Entropy of multiple bonds with restricted valence on the square lattice

Each edge of the infinite square lattice has a bond order from 0 to 3, and the four orders at a vertex must sum to 4, 5, 6, 7 or 8. All such assignments have weight 1. Bound κ = lim Z^(1/N), where Z sums these weights on a rectangle of N vertices, with the outgoing edges free. The entropy per vertex is ln κ.

Bounds are rounded outwards (lower ones down, upper ones up). Gaps and percentages come from the printed numbers.

Let λₙ and μₙ be the growth factors of Z per row on an open strip and on a cylinder, with rows of n vertices. Building Z column by column instead uses a matrix S that is symmetric, because the weights are mirror symmetric. Rayleigh's principle for S, with half of a strip as trial vector, gives κ^(n−m) ≥ λₙ/λₘ for even m < n, and tr Sⁿ gives κⁿ ≤ μₙ for even n (Calkin–Wilf).

Each growth factor is the top eigenvalue of a transfer matrix T, in which a row stands for the n edges that lead to the next. Rows equivalent under spatial symmetry or exchanging 0 with 3 and 1 with 2 form one class. Entry (i, j) sums the weights of all rows of class j that can follow one of class i. Rows that are forbidden, or that nothing can follow, are left out.

With no vertices a row is one free edge, so λ₀ = 4.
Strip of 1, on 0, 1: T = [20 23; 23 27], so λ₁ = (47 + √2165)/2 ≈ 46.765.
Strip of 2, on 00, 01, 02, 03, 11, 12: T = [64 132 116 42 75 72; 66 143 132 51 82 80; 58 132 131 56 75 75; 42 102 112 54 58 60; 75 164 150 58 95 92; 72 160 150 60 92 90] maps (46, 51, 48, 39, 58, 57) to (25336, 27970, 26497, 21400, 32030, 31478), so 27970/51 ≤ λ₂ ≤ 31478/57. Numerically, λ₂ ≈ 550.79.
Cylinder of 2, joined both ways round, on 00, 01, 02, 03, 11, 12: T = [20 36 30 10 23 20; 18 40 34 12 22 22; 15 34 34 12 19 19; 10 24 24 14 14 14; 23 44 38 14 27 24; 20 44 38 14 24 24] maps (17, 18, 16, 12, 21, 20) to (2471, 2616, 2334, 1728, 3006, 2892), so 3006/21 ≤ μ₂ ≤ 2334/16. Numerically, μ₂ ≈ 144.86.
Cylinder of 3, on 000, 001, 002, 003, 011, 012, 013, 022, 111, 112: T = [55 162 135 90 168 300 222 141 62 177; 54 164 142 102 176 322 244 154 66 190; 45 142 131 104 156 296 240 144 58 171; 30 102 104 91 114 232 208 116 43 130; 56 176 156 114 192 354 274 170 73 210; 50 161 148 116 177 335 272 163 67 195; 37 122 120 104 137 272 237 136 51 153; 47 154 144 116 170 326 272 159 64 188; 62 198 174 129 219 402 306 192 83 240; 59 190 171 130 210 390 306 188 80 231] maps (29, 31, 28, 22, 34, 32, 26, 31, 38, 37) to (46737, 49814, 45674, 35694, 54750, 51761, 41842, 50322, 61898, 60240), so 49814/31 ≤ μ₃ ≤ 45674/28. Numerically, μ₃ ≈ 1618.3.

Each eigenvalue lies between a Rayleigh quotient and the largest ratio (Tv)ᵢ/vᵢ of a positive vector (Collatz–Wielandt), and what follows uses those enclosures unrounded, or the exact values. The table takes the best m, and gives the least gap so far in ln κ over the entropy, Δ ≈ 2.47 per vertex. The time at n = 5 includes finding μ₅.
n | m | κ ≥ | κ ≤ | gap/Δ | time
1 | 0 | 11.6911 | – | – | <0.01 s
2 | 0 | 11.7344 | 12.0358 | 1.0% | <0.01 s
3 | 2 | 11.7805 | – | 0.87% | <0.01 s
4 | 2 | 11.7806 | 11.7882 | 0.026% | 0.02 s
5 | 4 | 11.7807 | – | 0.026% | 0.07 s
6 | 4 | 11.78070 | 11.78106 | 0.0012% | 0.3 s
7 | 6 | 11.78070 | – | 0.0012% | 0.2 s
8 | 6 | 11.780708 | 11.780729 | 7.2×10⁻⁵% | 5 s
9 | 8 | 11.780708 | – | 7.2×10⁻⁵% | 5 s

Parity matters here: μ₃^(1/3) = 11.741 is below κ.

Altogether 11.780708 ≤ κ ≤ 11.780729, so 2.4664632 ≤ ln κ ≤ 2.4664651. Averaging each vertex weight independently, like Pauling, gives κ ≈ 16 × 186/256 = 11.625, whose logarithm lies 0.54% of Δ below the lower bound.